Certifying the spin gap of the nonatetraenyl cation in the Pariser–Parr–Pople model

The neutral parent is C₉H₁₁, with the SMILES [CH2]C=CC=CC=CC=C. Its nine carbons, numbered in that order, have one π orbital each, and the eight bonds are 1–2–…–9. The Hamiltonian is H = −t Σ hᵢⱼ + U Σ nᵢ↑nᵢ↓ + Σ Vᵢⱼ(nᵢ − 1)(nⱼ − 1), where hᵢⱼ = Σσ (c†ᵢσ cⱼσ + h.c.) hops along a bond. Here t = 2.4 eV and U = 8 eV. The geometry is idealized as flat, with bonds of 1.4 Å and 120° angles; 1–2–3–4, 2–3–4–5, 3–4–5–6, 4–5–6–7, 5–6–7–8 and 6–7–8–9 are trans. The last sum has each pair of atoms once. At r Å apart, Vᵢⱼ is the screened form U/(2√(1 + 0.6117r²)) rounded to 0.01 eV, which at the shortest distances gives 2.70 eV at 1.40 Å, 1.87 eV at 2.42 Å and 1.31 eV at 3.70 Å.

For eight π electrons in this finite lattice model, E(S) is the lowest energy with total spin S. Which spin lies lowest, and by how much?

Bounds are rounded outwards (lower ones down, upper ones up). Gaps and percentages come from the rounded numbers.

The Hückel levels are ±4.5651, ±3.8833, ±2.8214, ±1.4833 and 0 eV, so eight free electrons close a shell below a gap of 1.4833 eV. Atom by atom, the frontier orbitals are (0.43, 0.26, −0.26, −0.43, 0, 0.43, 0.26, −0.26, −0.43) at −1.4833 eV and (0.45, 0, −0.45, 0, 0.45, 0, −0.45, 0, 0.45) at 0 eV. The table has the first four of the five possible spins.

S | multiplets | free electrons | E(S) ≤ (Lanczos vector)
0 | 5,292 | −25.51 | −18.015
1 | 7,560 | −24.02 | −17.052
2 | 2,700 | −19.72 | −14.161
3 | 315 | −13.01 | −9.793

The trial states suggest Δ = E(1) − E(0) ≈ 0.963 eV, but a positive lower bound on Δ needs a lower bound on E(1) above −18.015 eV. We minimize ⟨H⟩ over moments for which ⟨A†B⟩ is a positive semidefinite matrix, and verify the dual solution in interval arithmetic. The sector enters as ⟨A†Z⟩ = 0 for Z = Σnᵢ − 8 and the total Sᶻ − S and S⁺, which annihilate a multiplet's top state. Moments are averaged over the symmetry (1↔9, 2↔8, 3↔7, 4↔6). Rung 0 draws A and B from 1, cᵢσ, nᵢ, nᵢ↑nᵢ↓, cᵢ↑cᵢ↓ and the spins Sᵢ, and each later rung adds a family, all together with adjoints, spin-rotated images and i ↔ j.

rung | added | moments | seconds | E(0) ≥ | E(1) ≥ | Δ ≥ | Δ ≤
0 | – | 146 and 263 | 0.3 | −26.035 | −24.641 | −6.626 | 8.983
1 | nᵢ↓cᵢ↑ on the 9 atoms | 202 and 375 | 0.3 | −20.127 | −19.175 | −1.160 | 3.075
2 | c†c and cc on all 36 pairs (the D, Q and G conditions) | 1110 and 2811 | 55 | −18.419 | −17.373 | 0.642 | 1.367
3 | Sᶻᵢcⱼ↑ + S⁻ᵢcⱼ↓ on the 8 bonds | 1222 and 3035 | 61 | −18.394 | −17.366 | 0.649 | 1.342
4 | nᵢcⱼ↑ on the 8 bonds | 1425 and 3448 | 67 | −18.373 | −17.340 | 0.675 | 1.321
5 | c†ⱼ↓cᵢ↑cᵢ↓ on the 8 bonds | 1712 and 4022 | 91 | −18.298 | −17.288 | 0.727 | 1.246

Rung 2 is the first to prove Δ > 0, and the last bracket is 54% as wide as the expected gap. For the other spins, rung 1 without the condition on S⁺ gives E(S) ≥ −16.292 eV for all S ≥ 2. So the ground state is a singlet, and these bounds put every other spin at least 0.727 eV higher. The differences of each rung's two lower bounds, 0.952, 1.046, 1.028, 1.033 and 1.010 eV from rung 1 on, are only estimates. At rung 1, a rotation-invariant mixture with only ⟨S²⟩ ≥ 2 has 202 moments and gives E(1) ≥ −20.127 eV, a loss of 0.952 eV. Keeping Sᶻ = 1 but dropping the condition on S⁺ gives −19.175 eV, with no loss at these digits.

Some uncertified moments at rung 5, beside the symmetry-averaged trial states', are:

moment | S = 0, optimum | S = 0, trial | S = 1, optimum | S = 1, trial
⟨Sᶻ₁⟩ | 0.000 | 0.000 | 0.241 | 0.249
⟨Sᶻ₂⟩ | 0.000 | 0.000 | −0.007 | −0.025
⟨Sᶻ₃⟩ | 0.000 | 0.000 | 0.139 | 0.154
⟨Sᶻ₄⟩ | 0.000 | 0.000 | 0.083 | 0.079
⟨Sᶻ₅⟩ | 0.000 | 0.000 | 0.088 | 0.087
⟨h₁₂⟩ | 1.458 | 1.512 | 1.235 | 1.271
⟨h₂₃⟩ | 1.013 | 0.972 | 1.154 | 1.156
⟨h₃₄⟩ | 1.244 | 1.291 | 1.052 | 1.041
⟨h₄₅⟩ | 1.146 | 1.156 | 1.154 | 1.185
electrons per orbital at −2.8214 | 1.881 | 1.897 | 1.853 | 1.888
electrons per orbital at −1.4833 | 1.751 | 1.825 | 1.018 | 0.999
electrons per orbital at 0.0000 | 0.193 | 0.130 | 0.952 | 0.976
electrons per orbital at 1.4833 | 0.127 | 0.102 | 0.123 | 0.089

For the plain Hubbard model on the same graph, in units of t, the first rungs give these lower bounds on Δ.

model | E(0) ≤ | E(1) ≤ | difference | rung 1 | rung 2
Hubbard, U = 1t | −9.002 | −8.506 | 0.496 | 0.344 | 0.479
Hubbard, U = 2t | −7.706 | −7.296 | 0.410 | −0.036 | 0.335
Hubbard, U = 4t | −5.932 | −5.637 | 0.295 | −0.648 | −0.003